A moment bootstrap for the extended Hubbard model on the square lattice at n = 1

Spin-½ electrons move on an infinite two-dimensional lattice. The bond vectors, in the lattice basis, are (1,0), (0,1). Each site has four bonds.

  H = Σ_bonds [−t T_ij + V q_i q_j] + Σ_sites (U/2) q_i²,

with T_ij = Σ_σ (c†_iσ c_jσ + h.c.) and q_i = n_i − 1. Here t = 1, V = 2 and U = 12. There is n = 1 electron per site, and e is the ground-state energy per site. Which families of operators raise the lower bound on e most?

Bounds on e are rounded outwards (lower ones down, upper ones up). Gaps and percentages come from the rounded bounds.

For any operators O_a, the matrix ⟨O_a† O_b⟩ is positive semidefinite. The expectation values (moments) of a ground state averaged over the symmetries of H, particle–hole included, obey this. So the least energy of all symmetric moments that do, and that have the given density, is a lower bound, which a sum of squares certifies. Sites are named by position, so 10 is the site at (1,0). The equation of motion
  [c↑(11), H] = −[c↑(01) + c↑(10) + c↑(12) + c↑(21)] + 12(n↓(11) − ½) c↑(11) + 2 [q(01) + q(10) + q(12) + q(21)] c↑(11)
suggests which O to try.

Positive density matrices on single bonds, kept throughout, give e ≥ −3.1232. At that optimum the amplitudes g = ⟨c†_i↑ c_j↑⟩ around a site have Σg² = 4 × 0.485² ≈ 0.941, above Pauli's limit ⟨n↑⟩(1 − ⟨n↑⟩) = 0.500 × 0.500 ≈ 0.250. Operators are taken from windows: those of radius 0 to 2, counted in bonds, around the sites 00 01 02 10 11 hold 5, 14 and 27 sites. Taking as O every c_i and c†_i in the largest window gives −1.6115. That optimum has Σg² = 4 × 0.2134² ≈ 0.182. The site is empty, spin up, spin down or doubly occupied with probabilities 0.024, 0.476, 0.476 and 0.024, for which Cauchy–Schwarz allows 0.476(√0.024 + √0.024)² ≈ 0.046, so no state has these moments. Adding b_iσ = (2n_i,−σ − 1)c_iσ gives −1.0452. With windows of radius 0, 1 and 2 this bound is −1.4019, −1.0805 and −1.0452.

Upper bounds come from trial states. Uncorrelated sites, filled at random so as to minimize just the on-site terms, have energy 0. A Hartree–Fock state in a doubled cell (local spins up to 0.47, hardly any net spin) gives e ≤ −0.3786. Separate strips holding 7/8 of the bonds, in matrix-product states of bond dimension 120, give e ≤ −0.3831. A gap is the distance from a lower bound to −0.3831, relative to the energy 0.3831 gained over the uncorrelated sites.

Each round now tries every remaining family and keeps the best. One-site operators fill the window of radius 2, and the others that of radius 1, which has 19 bonds. Here a pair i, j is a bond; l is two bonds from i; S is the spin. Adjoints and all spin components are included. The 4-site ρ is the density matrix of the sites 00 01 10 11. A ground state also has ⟨[H, O]⟩ = 0, which is tried for number-conserving O of low degree whose equation needs no new moments. Trials above a size limit were skipped. Each entry is the rise of the rounded lower bound, in percent of the distance 0.6621 from −1.0452 to the upper bound, and 0 stands for anything under 0.05.
family | new moments at first | round 1 | round 2 | round 3 | round 4 | round 5 | round 6
{n_i, n_i², S_i, c†_i c_j} | 139 | 36.4 | 0.2 | 2.6 | 0.2 | 0.2 | kept
{c_i c_i, c_i c_j} | 53 | 0 | 0 | 0 | 0 | 0 | 0
q_i c_j | 67 | 62.0 | kept | kept | kept | kept | kept
S_i c_j | 92 | 32.6 | 12.2 | kept | kept | kept | kept
c†_i c_j c_j | 67 | 2.1 | 6.9 | 3.2 | 1.3 | not tried | not tried
S_i S_j | 51 | 0 | 0 | 0 | 0 | 0 | 0.1
c†_i c_l | 157 | 0 | 0 | 0.6 | 0.7 | 0 | 0
q_i c_l | 145 | 0.9 | 3.7 | 4.4 | kept | kept | kept
S_i c_l | 221 | 5.2 | 4.8 | 3.2 | 3.2 | kept | kept
4-site ρ | 96 | 30.9 | 0 | 1.4 | 0.8 | 0 | 0
⟨[H, O]⟩ = 0 | 0 | no equations | no equations | no equations | no equations | no equations | 0.3
Once q_i c_j is in, the gain from c†_i c_j c_j grows from 2.1% to 6.9%. Once q_i c_j is in, the gain from q_i c_l grows from 0.9% to 3.7%. Most of what {n_i, n_i², S_i, c†_i c_j} offered in round 1 is also supplied by q_i c_j. Most of what 4-site ρ offered in round 1 is also supplied by q_i c_j.

In the ladder each row adds to those above it. The last columns are some uncertified means at one optimum. Sums and limits use their unrounded values.
added | moments | largest matrix | seconds for this solve alone | lower bound | gap | q_i² | T_ij | q_i q_j | S_i·S_j | Σg² | its Cauchy–Schwarz limit
bonds only | 7 | 4 | <0.1 | −3.1232 | 715% | 0.379 | 1.940 | −0.379 | −0.466 | 0.941 | 0.235
c_i | 15 | 27 | <0.1 | −1.6115 | 321% | 0.048 | 0.854 | −0.048 | −0.714 | 0.182 | 0.046
b_i | 32 | 54 | <0.1 | −1.0452 | 173% | 0.213 | 0.735 | −0.213 | −0.348 | 0.135 | 0.167
q_i c_j | 99 | 92 | 0.1 | −0.6349 | 66% | 0.099 | 0.531 | −0.042 | −0.421 | 0.070 | 0.089
S_i c_j | 228 | 130 | 0.5 | −0.5544 | 45% | 0.108 | 0.510 | −0.046 | −0.304 | 0.065 | 0.097
q_i c_l | 491 | 186 | 2 | −0.5250 | 37% | 0.097 | 0.482 | −0.036 | −0.314 | 0.058 | 0.088
S_i c_l | 991 | 242 | 5 | −0.5035 | 31% | 0.095 | 0.466 | −0.035 | −0.288 | 0.054 | 0.086
{n_i, n_i², S_i, c†_i c_j} | 1110 | 242 | 5 | −0.5020 | 31% | 0.094 | 0.466 | −0.034 | −0.288 | 0.054 | 0.085
⟨[H, O]⟩ = 0 | 1110 | 242 | 5 | −0.4997 | 30% | 0.100 | 0.483 | −0.034 | −0.285 | 0.058 | 0.090
all the others at once | 1751 | 280 | 16 | −0.4914 | 28% | 0.089 | 0.462 | −0.026 | −0.291 | 0.053 | 0.081
A spin with four neighbours has Σ_j S_i·S_j ≥ −1.5. In the row 'q_i c_j', a site holds a spin with probability 0.901, which allows −1.352, yet the sum is −1.682. The later rows respect this to 0.01.

From the bound −0.4997 after round 6, leaving out c_i costs 0.1569; b_i costs 0.1073; S_i c_j costs 0.0832; q_i c_j costs 0.0623; S_i c_l costs 0.0214; q_i c_l costs 0.0138; {n_i, n_i², S_i, c†_i c_j} costs 0.0038; ⟨[H, O]⟩ = 0 costs 0.0023.

The gap 0.1083 of the best bound splits among the terms of H by the difference of their uncertified means:
term | coefficient per site | mean in the bound | in the best trial state | part of the gap
q_i² | 6 | 0.08898 | 0.06459 | −0.146
T_ij | −2 | 0.46157 | 0.35434 | 0.214
q_i q_j | 4 | −0.02551 | −0.01550 | 0.040

Result: −0.4914 ≤ e ≤ −0.3831, a gap of 28%. The best mean-field energy found, −0.3786, is too high by 0.0045 to 0.1128.